Relaxation rate of a facilitated spin chain with a softened constraint

In equilibrium the sites of an infinite chain independently hold 0 or 1, with probabilities 1/4 and 3/4. Site i is redrawn at rate 1 if at least one of the sets {i + 3} and {i − 1, i + 2} holds only 1's, and at rate 1/10 otherwise. Bound the generator's gap Δ.

All bounds are rounded outwards (lower ones down, upper ones up). The percentage width comes from the printed bounds, as does the percentage after “at least”, which is rounded down.

Minus the generator is H = Σhᵢ, where hᵢ = g(1 − average over site i), and the rate g depends on the context, which is written with a dot for that site. Comparison with independent sites gives Δ ≥ 1/10.

On 2 free sites (in parentheses) between fixed ones, the nonzero blocks of H are
0(00,01,10,11)000 (and 2 more with this spectrum): [[6,−3,−3,0], [−1,4,0,−3], [−1,0,4,−3], [0,−1,−1,2]]/40, eigenvalues 0, 1/10 (×2), 1/5
0(00,01,10,11)001 (and 3 more with this spectrum): [[33,−30,−3,0], [−10,13,0,−3], [−1,0,31,−30], [0,−1,−10,11]]/40, eigenvalues 0, 1/10, 1, 11/10
0(00,01,10,11)010 (and 3 more with this spectrum): [[33,−3,−30,0], [−1,31,0,−30], [−10,0,40,−30], [0,−10,−10,20]]/40, characteristic polynomial x(x − 1)(40x² − 84x + 35), eigenvalues 0, (21 − √91)/20, 1, (21 + √91)/20
0(00,01,10,11)011 (and 4 more with this spectrum): [[6,−3,−3,0], [−1,4,0,−3], [−1,0,4,−3], [0,−1,−1,2]]/4, eigenvalues 0, 1 (×2), 2

On 3 free sites, the slowest blocks of H are
0(000,001,010,011,100,101,110,111)000: [[9,−3,−3,0,−3,0,0,0], [−1,7,0,−3,0,−3,0,0], [−1,0,7,−3,0,0,−3,0], [0,−1,−1,5,0,0,0,−3], [−1,0,0,0,7,−3,−3,0], [0,−1,0,0,−1,5,0,−3], [0,0,−1,0,−1,0,5,−3], [0,0,0,−1,0,−1,−1,3]]/40, eigenvalues 0, 1/10 (×3), 1/5 (×3), 3/10
0(000,001,010,011,100,101,110,111)001: [[36,−30,−3,0,−3,0,0,0], [−10,16,0,−3,0,−3,0,0], [−1,0,34,−30,0,0,−3,0], [0,−1,−10,14,0,0,0,−3], [−1,0,0,0,34,−30,−3,0], [0,−1,0,0,−10,14,0,−3], [0,0,−1,0,−1,0,32,−30], [0,0,0,−1,0,−1,−10,12]]/40, eigenvalues 0, 1/10 (×2), 1/5, 1, 11/10 (×2), …

Upper bounds. A test function Σₓe^(ikx)uₓ gives Δ ≤ f/S, its Dirichlet form over its variance, per site. Below, [w] is 1 where the string w occurs and 0 elsewhere. For u = [0] at k = 0, f sums probability × rate × |change|² over one direction of each move that contributes: (1→0)000 3/256 × 1/40 × 1; (1→0)001 9/256 × 1/4 × 1; (1→0)100 9/256 × 1/40 × 1; (1→0)101 27/256 × 1/4 × 1; 0(1→0)010 9/1024 × 1/40 × 1; 0(1→0)011 27/1024 × 1/4 × 1; 0(1→0)110 27/1024 × 1/40 × 1; 0(1→0)111 81/1024 × 1/4 × 1; 1(1→0)01 27/256 × 1/4 × 1; 1(1→0)11 81/256 × 1/4 × 1. S is the Fourier sum of the covariances at all distances, and both come from unrounded values. The best few distinct bounds from each length of string, with k the best multiple of π/2 or π/3 for each u:
u | mean | covariance at distance 0, 1, … | k | S | f | Δ ≤
[0] | 1/4 | 3/16 | 0 | 3/16 | 1731/10240 | 577/640
[01] | 3/16 | 39/256, −9/256 | π | 57/256 | 0.2176 | 0.978
[11] | 9/16 | 63/256, 27/256 | 0 | 117/256 | 0.459 | 1.01
[101] | 9/64 | 495/4096, −81/4096, 27/4096 | π | 711/4096 | 0.1702 | 0.981
[111] | 27/64 | 999/4096, 567/4096, 243/4096 | 0 | 2619/4096 | 0.725 | 1.14
[1111] | 81/256 | 0.216, 0.137, 0.0779, 0.0334 | 0 | 0.713 | 0.902 | 1.27
[11101] | 81/1024 | 0.0728, −0.00626, −0.00626, −0.00626, … | π | 0.0895 | 0.121 | 1.36
[111111] | 729/4096 | 0.146, 0.102, 0.0684, 0.0434, … | 0 | 0.644 | 0.982 | 1.53
Optimizing u on 2, 3, 7, 9 sites (2, 4, 64, 256 parameters, 0.5 s) gives Δ ≤ 0.896, 0.890, 0.754, 0.753 at k = 0.

Lower bounds. Let εₘ be the least nonzero level of m consecutive terms with the worst fixed boundary. Terms more than 3 apart commute, so their products are ≥ 0, and ‖h‖ ≤ 1. Squaring the block and adding its translates, as Knabe did, then gives Δ ≥ (mεₘ − 3²)/(m − 3), which no length below makes positive. More flexibly, a semidefinite program makes Σᵢⱼhᵢhⱼ/(m − |i − j|) − γΣhᵢ/m + Y⊗1 − 1⊗Y ≥ 0 on the block, where Y acts on the excited states of m − 1 terms, within each class of strings that they connect. Over all translates Y cancels and only distant products are missing, so H² ≥ γH and Δ ≥ γ.
m | largest matrix | εₘ ≥ | that boundary | unknowns in Y | γ | seconds
4 | 16 | 1/10 | 0…000 | 448 | 0.440 | 0.2
5 | 32 | 1/10 | 0…000 | 1920 | 0.554 | 2
6 | 64 | 1/10 | 0…000 | 7936 | 0.668 | 67
7 | 128 | 0.099999 | 0…000 | – | not run | 0.1
8 | 256 | 0.099999 | 0…000 | – | not run | 0.7

What mattered at m = 5. Each version of that inequality is limited by a worst block state (uncertified), whose products at distance 0, 1, … add up to about the best γ, in units of its energy. With Y = 0 it has 66, ≈0, ≈0, 34, ≈0% of its energy on successive terms (averaged over degenerate states), whereas Y forces equal shares.
version | % of its energy in the leading contexts | products by distance | γ
Y = 0 | 0·111: 33, 0·101: 13, 0·011: 11, 1·101: 10, the rest: 33 | 0.8912, ≈0, ≈0, −0.7933, ≈0 | 0.0978
no products beyond distance 3 | 0·000: 48, 1·010: 8, 1·110: 8, 0·001: 8, the rest: 28 | 0.421, −0.024, 0.024, 0.034 | 0.455
full | 0·000: 30, 1·110: 17, 1·010: 11, 1·011: 8, the rest: 34 | 0.565, −0.095, −0.040, 0.044, 0.081 | 0.554

So 0.668 ≤ Δ ≤ 0.753, a width of 11% of the upper bound. The level ε₈ ≤ 0.100001, with ≈0, ≈0, ≈0, ≈0, ≈0, ≈0, 50, 50% of its energy on successive terms (averaged over its degenerate states), lies at least 85% below Δ: the ends put it inside the bulk gap.